One electron on the bare nuclei of C₄H₇F₃Si (SMILES FC(F)(F)C1([SiH3])CC1)

The 15 nuclei of C₄H₇F₃Si are fixed by this idealized Z-matrix, in bohr and degrees:
F1
C2 F1 2.56
F3 C2 2.56 F1 107.1
F4 C2 2.56 F1 108.2 F3 −115
C5 C2 2.82 F1 111.6 F3 122
Si6 C5 3.56 C2 111.7 F1 61
C7 C5 2.87 C2 120.6 F1 −84
C8 C7 2.85 C5 60.3 C2 −110
H9 Si6 2.81 C5 109.5 C2 180
H10 Si6 2.8 C5 110.8 C2 61
H11 Si6 2.8 C5 110.8 C2 −61
H12 C7 2.05 C5 118.4 C8 107
H13 C7 2.05 C5 120.3 C8 −107
H14 C8 2.05 C5 120.3 C7 107
H15 C8 2.05 C5 118.4 C7 −107
One nonrelativistic electron in ℝ³ has H = −½Δ − Σ Zᵢ/rᵢ in atomic units. We enclose the deepest levels of this ion, C₄H₇F₃Si⁷¹⁺.

Bounds are rounded outwards (lower ones down, upper ones up). Percentages come from the printed numbers.

Near a nucleus Z, the other 14 attract by Φ + U₁ + U₂ + …, where the multipole Uₗ has the angular mean square (Mₗrˡ)²/(2l+1), so M₁ is the field. Its 1s level should be near e = −Z²/2 − Φ. Distances are shown rounded, but all sums use them unrounded.
F1: Φ = 6/2.56 + 9/4.12 + 9/4.15 + 6/4.45 + 14/5.90 + 6/6.15 + 6/7.05 + 1/8.41 + 1/7.06 + 1/5.55 + 1/6.27 + 1/7.48 + 1/8.71 + 1/7.68 ≈ 13.226, so e ≈ −53.726. The fields, 0.92 from C2, 0.53 from F3, 0.52 from F4, 0.40 from Si6 and 10 more, combine to M₁ = 2.49; M₂ = 0.512 and M₃ = 0.143.
F3: Φ = 9/4.12 + 6/2.56 + 9/4.11 + 6/4.44 + 14/7.62 + 2×6/5.42 + 1/9.65 + 1/8.57 + 1/8.58 + 2×1/4.92 + 2×1/7.41 ≈ 13.132, so e ≈ −53.632. The fields, 0.92 from C2, 0.53 from F4, 0.53 from F1, 0.30 from C5 and 10 more, combine to M₁ = 2.50; M₂ = 0.515 and M₃ = 0.145.
F4: Φ = 9/4.15 + 6/2.56 + 9/4.11 + 6/4.45 + 14/5.87 + 6/7.05 + 6/6.16 + 1/8.39 + 1/5.53 + 1/7.03 + 1/7.68 + 1/8.71 + 1/7.49 + 1/6.28 ≈ 13.238, so e ≈ −53.738. The fields, 0.92 from C2, 0.53 from F3, 0.52 from F1, 0.41 from Si6 and 10 more, combine to M₁ = 2.49; M₂ = 0.511 and M₃ = 0.143.
Si6: Φ = 9/5.90 + 6/5.30 + 9/7.62 + 9/5.87 + 6/3.56 + 6/5.52 + 6/5.51 + 1/2.81 + 2×1/2.8 + 1/7.27 + 1/5.73 + 1/5.72 + 1/7.26 ≈ 10.929, so e ≈ −108.929. The fields, 0.47 from C5, 0.26 from F4, 0.26 from F1, 0.21 from C2 and 10 more, combine to M₁ = 1.47; M₂ = 0.211 and M₃ = 0.071.

Cutting space into disjoint balls and their exterior, with Neumann conditions, lowers every level. For a nucleus alone in a ball of radius d, the slopes of hydrogen's regular s and p solutions at Zd give floors, in units of Z²: Si (d = 1) has its first two levels above −0.501×196 and −0.127×196; F (d = 1) has its first two levels above −0.501×81 and −0.149×81; C (d = 0.7) has no level under −0.522×36; H (d = 0.6) has no level under −2.557. In C2's ball the others attract by at most Σ Z/(distance − 0.7) ≈ 3×9/1.86 + 6/2.12 + 14/4.60 + 6/4.24 + 6/4.25 + 1/6.95 + 2×1/5.50 + 1/4.62 + 1/5.96 + 1/5.97 + 1/4.63, which rounds up to 24.5. The exterior's potential is harmonic, so it is lowest on some ball's surface. For each ball, here are that attraction, the floors under its first two levels, and the floor under the potential on its surface.
ball | others | first | second | surface
F1 | 17.5 | −58.1 | −29.6 | −26.5
C2 | 24.5 | −43.3 | – | −33.1
F3 | 17.4 | −58.0 | −29.5 | −26.4
F4 | 17.6 | −58.2 | −29.7 | −26.6
C5 | 22.3 | −41.1 | – | −30.9
Si6 | 13.9 | −112.1 | −38.8 | −27.9
C7, C8 | 17.4 | −36.2 | – | −26.0
H12 (the worst H) | 17.0 | −19.6 | – | −18.7
So at most 4 levels lie under ρ = −43.3, set by C2's first level, and the ground energy is at least −112.1, against −2592 for the united atom. The balls tried give no ρ a full hartree above the 1s levels of C, so those aren't enclosed.

With that count, Temple's lower bound lies about σ²/(−43.3 − e) under the energy of a trial function with variance σ². A plain 1s has σ² ≈ M₁²/Z² + 9M₂²/2Z⁴ + 45M₃²/Z⁶. The factor 1 + Σ Uₗ(1/(lZ²) + r/((l+1)Z)), over l ≤ L, cancels those multipoles and gains about 9M₁²/4Z⁴ + 15M₂²/2Z⁶ + 525M₃²/8Z⁸.
F1: σ² ≈ 2.49²/81 + 0.512²/1458 + 0.143²/11810 ≈ 0.077, and with every remainder bounded it is at most 0.077, costing 0.077/10.4 = 0.0074. Polarizing gains 0.0021 + 3.7×10⁻⁶ + 3.1×10⁻⁸, and leaves σ² ≤ 0.00032, 3.7×10⁻⁵, 3.4×10⁻⁵ for L = 1, 2, 3.
F3: σ² ≈ 2.50²/81 + 0.515²/1458 + 0.145²/11810 ≈ 0.077, and with every remainder bounded it is at most 0.078, costing 0.078/10.3 = 0.0076. Polarizing gains 0.0021 + 3.7×10⁻⁶ + 3.2×10⁻⁸, and leaves σ² ≤ 0.00032, 3.7×10⁻⁵, 3.4×10⁻⁵ for L = 1, 2, 3.
F4: σ² ≈ 2.49²/81 + 0.511²/1458 + 0.143²/11810 ≈ 0.077, and with every remainder bounded it is at most 0.077, costing 0.077/10.4 = 0.0074. Polarizing gains 0.0021 + 3.7×10⁻⁶ + 3.1×10⁻⁸, and leaves σ² ≤ 0.00032, 3.7×10⁻⁵, 3.4×10⁻⁵ for L = 1, 2, 3.
Si6: σ² ≈ 1.47²/196 + 0.211²/8537 + 0.071²/167323 ≈ 0.011, and with every remainder bounded it is at most 0.012, costing 0.012/65.6 = 0.00018. Polarizing gains 0.00013 + 4.4×10⁻⁸ + 2.2×10⁻¹⁰, and leaves σ² ≤ 6.4×10⁻⁶, 1.5×10⁻⁷, 1.2×10⁻⁷ for L = 1, 2, 3.

Lehmann's method treats the 4 functions together: if (H−λ)(H−ρ) is negative on the span of m of them, m levels lie between λ and ρ. Terms between sites are bounded by Cauchy–Schwarz. This and Ritz's upper bounds take 0.6 s of interval arithmetic. The table has each level's enclosure without polarization, its widths before rounding as L grows, and the best enclosure.
level | near | L=0 | widths at L=1, 2, 3 | best | width/Φ
1 | Si6 | [−108.92922, −108.92905] | 1×10⁻⁷, 2×10⁻⁹, 2×10⁻⁹ | [−108.929177166, −108.929177163] | 3×10⁻⁸%
2 | F4 | [−53.7458, −53.7383] | 3×10⁻⁵, 3×10⁻⁶, 3×10⁻⁶ | [−53.740500, −53.740496] | 3×10⁻⁵%
3 | F1 | [−53.7337, −53.7262] | 3×10⁻⁵, 3×10⁻⁶, 3×10⁻⁶ | [−53.728351, −53.728348] | 2×10⁻⁵%
4 | F3 | [−53.6396, −53.6320] | 3×10⁻⁵, 3×10⁻⁶, 3×10⁻⁶ | [−53.634198, −53.634194] | 3×10⁻⁵%

Only the rounding of the Z-matrix makes Φ differ within {F1, F4}, which symmetry would make equivalent. The F levels spread over at least 0.106, from F4 up to F3. To more digits F3's e is in [−53.6320434, −53.6320433], so level 4 lies between 0.00215 and 0.00216 below it. The balls' −112.1 was 2.9% too low.